Two-electron density-matrix bounds for ClSiF with Si–Cl at 3.6 Å, (6e, 6o)

The model geometry is Cs, with these bond lengths in Å: Si–F 1.63; Si–Cl 2.09. Angle: Cl–Si–F 100°. From there Si–Cl is set to 3.6 Å, the pieces moving rigidly. H is the Coulomb Hamiltonian of 6 electrons in the 6 natural orbitals of a ¹A′ CASSCF/cc-pVDZ solution, with 17 inner orbitals (13 a′, 4 a″) kept full. This finite model is defined by its integrals in double precision, and its lower bounds say nothing about the continuum.

Orbitals (Cs labels; main atomic weights; outer means beyond the valence shells):
1 (a′): σ(Si–F); F 2p 73%, Si 3s 9%
2 (a′): on Si; Si 3s 81%, Si 3p 13%
3 (a′): σ(Si–Cl); Cl 3p 69%, Si 3p 28%
4 (a′): σ*(Si–Cl); Si 3p 65%, Cl 3p 28%
5 (a″): Si 3pπ
6 (a′): partly outer

The determinant Φ with occupations |222000⟩ lies at −847.8070 hartree. E is H's lowest singlet eigenvalue, in millihartree (mEh) from there, and −E will be called the correlation energy. How closely does each positivity condition bound E, and what does it forbid?

Energy bounds are rounded outwards (lower ones down, upper ones up). The gaps and percentages that follow come from the printed numbers, and are rounded down where marked ≥.

⟨H⟩ is linear in the one- and two-electron density matrices (the moments), so its minimum under conditions that every state obeys is a lower bound, here certified in interval arithmetic. The minimizing moments are called the optimum. With annihilators a, occupations n = a†a and their total N, ⟨B†B⟩ ≥ 0 for any linear combination B of monomials aa (D), a†a† (Q) or a†a (G). For aaa (T1) or a†aa (T2), the three-electron terms cancel in ⟨B†B + BB†⟩ ≥ 0. The moments are spin-invariant, and obey the sum rules ⟨X(N − 6)⟩ = ⟨XS_z⟩ = 0 for X = 1 or a†a. So the 6 electrons form 6 singlet and 9 triplet pairs, as do the 6 holes. The 237 distinct moments fill blocks of these sizes.
operators | A′ | A″
D, Q, spin 0 | 16 | 5
D, Q, spin 1 | 10 | 5
G, spin 0 | 26 | 10
G, spin 1 | 26 | 10
T1, spin 1/2 | 45 | 25
T1, spin 3/2 | 10 | 10
T2, spin 1/2 | 140 | 76
T2, spin 3/2 | 55 | 35

H couples Φ by V = 120 mEh to a function with occupations |220200⟩ that lies Δ = 327 above it, so those two alone reach about Δ/2 − √(V² + Δ²/4) = −39. Full CI (100 ¹A′ functions) gives a state Ψ with the leading weights |222000⟩ 0.872, |220200⟩ 0.088, |202020⟩ 0.022, |022002⟩ 0.0050, |211020⟩ 0.0044, |200220⟩ 0.0025 and occupations 1.987, 1.939, 1.811, 0.190, 0.059, 0.014. Ψ proves E ≤ −77.1589 and is numerically exact, so a lower bound's gap to that is its own slack. Among cheaper upper bounds, CISD (34 functions) gives −72.3, CISDT (66 functions) gives −72.7 and CISDTQ (93 functions) gives −77.091.

In the ladder, Pauli caps each spin orbital at one electron. An eigenvalue is the least value of a condition's mean square over B with coefficients of norm 1, and the last column has those below −10⁻⁵ of the next two conditions, at each optimum.
conditions | E ≥ | gap | gap over −E | seconds | eigenvalues
D | −2315 | 2237.8411 | 2900% | 0.06 | Q −2.0, G −6.0
D+Pauli | −1426 | 1348.8411 | 1748% | 0.07 | Q −1.0, G −2.1
DQ | −105.2 | 28.0411 | 36% | 0.1 | G −0.092, T1 −0.060
DG | −94.95 | 17.7911 | 23% | 0.1 | Q −0.054, T1 −0.062
DQG | −79.33 | 2.1711 | 2.8% | 0.2 | T1 −0.0067, T2 −0.0099
DQG+T1 | −77.528 | 0.3691 | 0.48% | 0.3 | T2 −0.0010
DQG+T2 | −77.1692 | 0.0103 | 0.013% | 1.1 | –
DQG+T1+T2 | −77.1690 | 0.0101 | 0.013% | 1.3 | –

D alone lets orbital 1 [σ(Si–F)] hold 2.94 electrons, and Pauli closes 40% of the D gap.

The D+Pauli optimum violates Q, for example on orbital 1 [σ(Si–F)]. For B = a†₁↑a†₁↓, B†B = (1−n₁↑)(1−n₁↓) = 1 − n₁↑ − n₁↓ + n₁↑n₁↓ has the mean 0.006 in Ψ, but −0.891 in that optimum. In all, Q closes 98% of the D+Pauli gap. Imposing this inequality alone gives E ≥ −1108, or 24% of the gain from Q.

The DQ optimum violates G, for example on orbital 4 [σ*(Si–Cl)]. For B = a†₄↑a₄↓, B†B = (1−n₄↑)n₄↓ = n₄↓ − n₄↑n₄↓ has the rounded mean 0.000 in Ψ, but −0.029 in that optimum. In all, G closes 92% of the DQ gap. Imposing this inequality alone gives E ≥ −102.3, or 11% of the gain from G.

The DG optimum violates Q, for example on orbitals 2 [on Si], 3 [σ(Si–Cl)] and 4 [σ*(Si–Cl)]. Take B₁ = a†₄↑a†₄↓, B₂ = a†₃↑a†₃↓ and B₃ = a†₂↑a†₂↓.
rounded mean of | Ψ | DG
B₁†B₁ = (1−n₄↑)(1−n₄↓) = 1 − n₄↑ − n₄↓ + n₄↑n₄↓ | 0.905 | 0.857
B₂†B₂ = (1−n₃↑)(1−n₃↓) = 1 − n₃↑ − n₃↓ + n₃↑n₃↓ | 0.092 | 0.085
B₃†B₃ = (1−n₂↑)(1−n₂↓) = 1 − n₂↑ − n₂↓ + n₂↑n₂↓ | 0.027 | 0.044
B₁†B₂ = a₄↓a₄↑a†₃↑a†₃↓ = a†₃↑a†₃↓a₄↓a₄↑ | −0.287 | −0.263
B₁†B₃ = a₄↓a₄↑a†₂↑a†₂↓ = a†₂↑a†₂↓a₄↓a₄↑ | −0.047 | −0.173
B₂†B₃ = a₃↓a₃↑a†₂↑a†₂↓ = a†₂↑a†₂↓a₃↓a₃↑ | 0.017 | 0.005
For B = B₁ + 2B₂ + 2B₃, the last column gives ⟨B†B⟩ = 0.857 + 4×0.085 + 4×0.044 − 4×0.263 − 4×0.173 + 8×0.005 = −0.331, against 0.181 in Ψ. In all, Q closes 88% of the DG gap. Imposing this 3×3 block alone gives E ≥ −93.52, or 9.2% of the gain from Q. All of Q on these 3 orbitals gives E ≥ −87.44, or 48% of that gain.

The DQG optimum violates T1, for example on orbitals 1 [σ(Si–F)], 2 [on Si], 4 [σ*(Si–Cl)] and 5 [Si 3pπ]. Take B₁ = a₅↑a₄↑a₁↓ and B₂ = a₅↑a₄↑a₂↓ (braces are anticommutators).
rounded mean of | Ψ | DQG
{B₁†, B₁} = n₁↓n₄↑n₅↑ + (1−n₁↓)(1−n₄↑)(1−n₅↑) = 1 − n₁↓ − n₄↑ − n₅↑ + n₁↓n₄↑ + n₁↓n₅↑ + n₄↑n₅↑ | 0.0081 | 0.0082
{B₂†, B₂} = n₂↓n₄↑n₅↑ + (1−n₂↓)(1−n₄↑)(1−n₅↑) | 0.0007 | −0.0006
{B₁†, B₂} = [n₄↑n₅↑ − (1−n₄↑)(1−n₅↑)]a†₁↓a₂↓ = −(1 − n₄↑ − n₅↑)a†₁↓a₂↓ | 0.0018 | 0.0041
The last column's −0.0006 for B₂ is already impossible, and the cross term makes it worse. For B = B₁ − 2B₂, ⟨B†B + BB†⟩ = 0.0082 − 4×0.0006 − 4×0.0041 = −0.0106, against 0.0037 in Ψ. In all, T1 closes 83% of the DQG gap. Imposing this 2×2 block alone gives E ≥ −79.28, or 2.8% of the gain from T1. All of T1 on these 4 orbitals gives E ≥ −79.26, or 3.9% of that gain.

The DQG optimum violates T2, for example on orbitals 1 [σ(Si–F)], 2 [on Si] and 3 [σ(Si–Cl)]. Take B₁ = a†₁↓a₃↑a₂↑ and B₂ = a†₂↓a₃↑a₂↑.
rounded mean of | Ψ | DQG
{B₁†, B₁} = (1−n₁↓)n₂↑n₃↑ + n₁↓(1−n₂↑)(1−n₃↑) = n₁↓ − n₁↓n₂↑ − n₁↓n₃↑ + n₂↑n₃↑ | 0.0077 | 0.0086
{B₂†, B₂} = n₂↑(1−n₂↓)n₃↑ + (1−n₂↑)n₂↓(1−n₃↑) | 0.0007 | −0.0003
{B₁†, B₂} = −[n₂↑n₃↑ − (1−n₂↑)(1−n₃↑)]a†₂↓a₁↓ = (1 − n₂↑ − n₃↑)a†₂↓a₁↓ | 0.0015 | 0.0037
The last column's −0.0003 for B₂ is already impossible, and the cross term makes it worse. For B = B₁ − 2B₂, ⟨B†B + BB†⟩ = 0.0086 − 4×0.0003 − 4×0.0037 = −0.0074, against 0.0045 in Ψ. In all, T2 closes 99.5% of the DQG gap. Imposing this 2×2 block alone gives E ≥ −79.28, or 2.3% of the gain from T2. All of T2 on these 3 orbitals gives E ≥ −79.20, or 6.0% of that gain.

The DQG+T1 optimum violates T2, for example on orbitals 1 [σ(Si–F)], 2 [on Si] and 6 [partly outer]. Take B₁ = a†₆↑a₂↑a₁↑ and B₂ = a†₂↓a₆↓a₁↑.
rounded mean of | Ψ | DQG+T1
{B₁†, B₁} = n₁↑n₂↑(1−n₆↑) + (1−n₁↑)(1−n₂↑)n₆↑ = n₆↑ + n₁↑n₂↑ − n₁↑n₆↑ − n₂↑n₆↑ | 0.96333 | 0.96334
{B₂†, B₂} = n₁↑(1−n₂↓)n₆↓ + (1−n₁↑)n₂↓(1−n₆↓) | 0.00033 | 0.00013
{B₁†, B₂} = [n₁↑ + (1−n₁↑)]a†₂↑a†₂↓a₆↓a₆↑ = a†₂↑a†₂↓a₆↓a₆↑ | −0.01527 | −0.01653
In the last column the cross term's size exceeds the Cauchy–Schwarz limit √(0.96334×0.00013) = 0.01119. For B = B₁ + 40B₂, ⟨B†B + BB†⟩ = 0.96334 + 1600×0.00013 − 80×0.01653 = −0.15106, against 0.26973 in Ψ. In all, T2 closes 97% of the DQG+T1 gap. Imposing this 2×2 block alone gives E ≥ −77.510, or 5.0% of the gain from T2. All of T2 on these 3 orbitals gives E ≥ −77.483, or 13% of that gain.

The optima's moments, here and above, are uncertified. In this selection, n with no arrow counts both spins, and S is an orbital's spin.
rounded mean of | Ψ | DQG+T1+T2 | DQG+T1 | DQG | DQ
n₁ | 1.987 | 1.987 | 1.987 | 1.986 | 1.980
n₂ | 1.939 | 1.939 | 1.937 | 1.930 | 1.890
n₃ | 1.811 | 1.811 | 1.810 | 1.805 | 1.826
n₄ | 0.190 | 0.190 | 0.191 | 0.194 | 0.169
n₅ | 0.059 | 0.059 | 0.061 | 0.070 | 0.114
n₆ | 0.014 | 0.014 | 0.014 | 0.014 | 0.019
a†₄↑a†₄↓a₃↓a₃↑ | −0.287 | −0.287 | −0.287 | −0.283 | −0.304
a†₅↑a†₅↓a₂↓a₂↑ | −0.154 | −0.154 | −0.156 | −0.159 | −0.252
a†₆↑a†₆↓a₁↓a₁↑ | −0.075 | −0.075 | −0.076 | −0.077 | −0.124
S₂·S₃ | −0.004 | −0.004 | −0.004 | −0.005 | 0.007

So −77.1690 ≤ E ≤ −77.1589. CISD provably holds at least 72.3/79.33 ≥ 91.1% of the correlation energy by DQG, and 72.3/77.1690 ≥ 93.6% by DQG+T1+T2.